Beyond T2 with three-electron density matrices: FSiO⁻ with Si–O at 2.3 Å, (6e, 6o)

The model geometry is Cs, with these bond lengths in Å: Si–O 1.56; Si–F 1.71. Angle: F–Si–O 110°. From there Si–O is set to 2.3 Å, the pieces moving rigidly. H is the Coulomb Hamiltonian of 6 electrons in the 6 natural orbitals of a ¹A′ CASSCF/cc-pVDZ solution, with 13 inner orbitals (11 a′, 2 a″) kept full. This finite model is defined by its integrals in double precision, and its lower bounds say nothing about the continuum.

Orbitals (Cs labels; main atomic weights; outer means beyond the valence shells):
1 (a′): σ(Si–F); F 2p 75%, Si 3p 14%
2 (a′): σ(Si–O); O 2p 72%, Si 3p 26%
3 (a″): π(Si–O); O 2p 63%, Si 3p 35%
4 (a″): π*(Si–O); Si 3p 59%, O 2p 37%
5 (a′): σ*(Si–O); Si 3p 60%, O 2p 24%
6 (a′): partly outer

The determinant Φ with occupations |222000⟩ lies at −463.0964 hartree. E is H's lowest singlet eigenvalue, in millihartree (mEh) from there, and −E will be called the correlation energy. How much of the gap that the two-electron conditions leave do the four three-electron conditions close, and which of them matter?

Energy bounds are rounded outwards (lower ones down, upper ones up). The gaps and percentages that follow come from the printed numbers.

⟨H⟩ is linear in the one- and two-electron density matrices (the moments), so its minimum under conditions that every state obeys is a lower bound, here certified in interval arithmetic. The minimizing moments are called the optimum. With annihilators a, occupations n = a†a and their total N, ⟨B†B⟩ ≥ 0 for any linear combination B of monomials aa (D), a†a† (Q) or a†a (G). For aaa (T1) or a†aa (T2), the three-electron terms cancel in ⟨B†B + BB†⟩ ≥ 0. The moments are spin-invariant, and obey the sum rules ⟨X(N − 6)⟩ = ⟨XS_z⟩ = 0 for X = 1 or a†a.

Full CI (95 ¹A′ functions) gives a state Ψ with the leading weights |222000⟩ 0.797, |220200⟩ 0.130, |211110⟩ 0.032, |202020⟩ 0.021, |200220⟩ 0.0085, |022002⟩ 0.0052. Ψ proves E ≤ −162.1773 and is numerically exact, so a lower bound's gap to that is its own slack. With two-electron moments alone:
conditions | E ≥ | gap | gap over −E | seconds
DQG | −171.81 | 9.6327 | 5.9% | 0.07
DQG+T1 | −168.02 | 5.8427 | 3.6% | 0.1
DQG+T1+T2 | −163.993 | 1.8157 | 1.1% | 0.6

T1 and T2 each ask only that a sum of two squares be positive. With three-electron moments as further unknowns, each square can be held positive alone: ⟨B†B⟩ ≥ 0 for B of type aaa (D3) and a†a†a† (Q3), which add up to T1, and a†aa (E3) and a†a†a (F3), which add up to T2. The sum rules, now also with X = a†a†aa, tie the 20 electron triples to the 15 pairs. The unknowns grow from 204 to 1,579, and the new conditions are matrices of these sizes, by spatial symmetry.
operators | a′ | a″
D3, Q3, spin 1/2 | 36 | 34
D3, Q3, spin 3/2 | 8 | 12
E3, F3, spin 1/2 | 112 | 104
E3, F3, spin 3/2 | 44 | 46

Each line below adds some of them to DQG+T1+T2. An eigenvalue is the least value of a condition's mean square over B with coefficients of norm 1, and the last column has those below −10⁻⁵ of the conditions left out, at the optimum found. That optimum is uncertified. Its three-electron moments do not enter ⟨H⟩ and need not be unique, so one violated inequality can sometimes be mended at no cost, even where the whole condition cannot.
added | E ≥ | gap over −E | share of the DQG+T1+T2 gap closed | seconds | eigenvalues
D3 and Q3 | −163.984 | 1.1% | 0.5% | 3.4 | E3 −0.012, F3 −0.013
E3 | −162.1805 | 0.0020% | 99.8% | 4.9 | Q3 −0.00013, F3 −0.00023
F3 | −162.1811 | 0.0023% | 99.8% | 5.0 | D3 −0.00008, E3 −0.00014
E3 and F3 | −162.1783 | 0.00062% | 99.9% | 6.2 | –
all four | −162.1780 | 0.00043% | 99.96% | 6.7 | –

With D3 and Q3, the optimum violates F3, for example on orbitals 3 [π(Si–O)], 4 [π*(Si–O)] and 5 [σ*(Si–O)]. Take B₁ = a†₄↑a†₅↑a₃↓ and B₂ = a†₃↑a†₄↑a₅↓.
rounded mean of | Ψ | optimum
B₁†B₁ = n₃↓(1−n₄↑)(1−n₅↑) = n₃↓ − n₃↓n₄↑ − n₃↓n₅↑ + n₃↓n₄↑n₅↑ | 0.8028 | 0.8001
B₂†B₂ = (1−n₃↑)(1−n₄↑)n₅↓ | 0.0005 | −0.0001
B₁†B₂ = (1−n₄↑)a†₃↑a†₃↓a₅↓a₅↑ | −0.0190 | −0.0164
The last column's −0.0001 for B₂ is already impossible, and the cross term makes it worse. For B = B₁ + 29B₂, ⟨B†B⟩ = 0.8001 − 841×0.0001 − 58×0.0164 = −0.2352, against 0.1213 in Ψ. T2 lets this pass, because the optimum's ⟨BB†⟩ is about 0.60, which makes up for it. Imposing this 2×2 block alone gives E ≥ −163.979, closing 0.3% of the gap of that rung.

The optima can be compared with Ψ. In this selection, n with no arrow counts both spins, and S is an orbital's spin.
rounded mean of | Ψ | all four | DQG+T1+T2 | DQG
n₁ | 1.986 | 1.986 | 1.986 | 1.986
n₂ | 1.904 | 1.904 | 1.891 | 1.880
n₃ | 1.683 | 1.683 | 1.692 | 1.677
n₄ | 0.317 | 0.317 | 0.308 | 0.326
n₅ | 0.096 | 0.096 | 0.109 | 0.119
n₆ | 0.014 | 0.014 | 0.014 | 0.014
a†₄↑a†₄↓a₃↓a₃↑ | −0.337 | −0.337 | −0.329 | −0.344
a†₅↑a†₅↓a₂↓a₂↑ | −0.165 | −0.165 | −0.173 | −0.189
a†₆↑a†₆↓a₁↓a₁↑ | −0.080 | −0.080 | −0.080 | −0.080
S₂·S₃ | −0.019 | −0.019 | −0.019 | −0.019
S₂·S₅ | −0.015 | −0.015 | −0.014 | −0.023

So −162.1780 ≤ E ≤ −162.1773. The three-electron conditions divide the gap by about 1.8157/0.0007 = 2594, for 11 times the run time.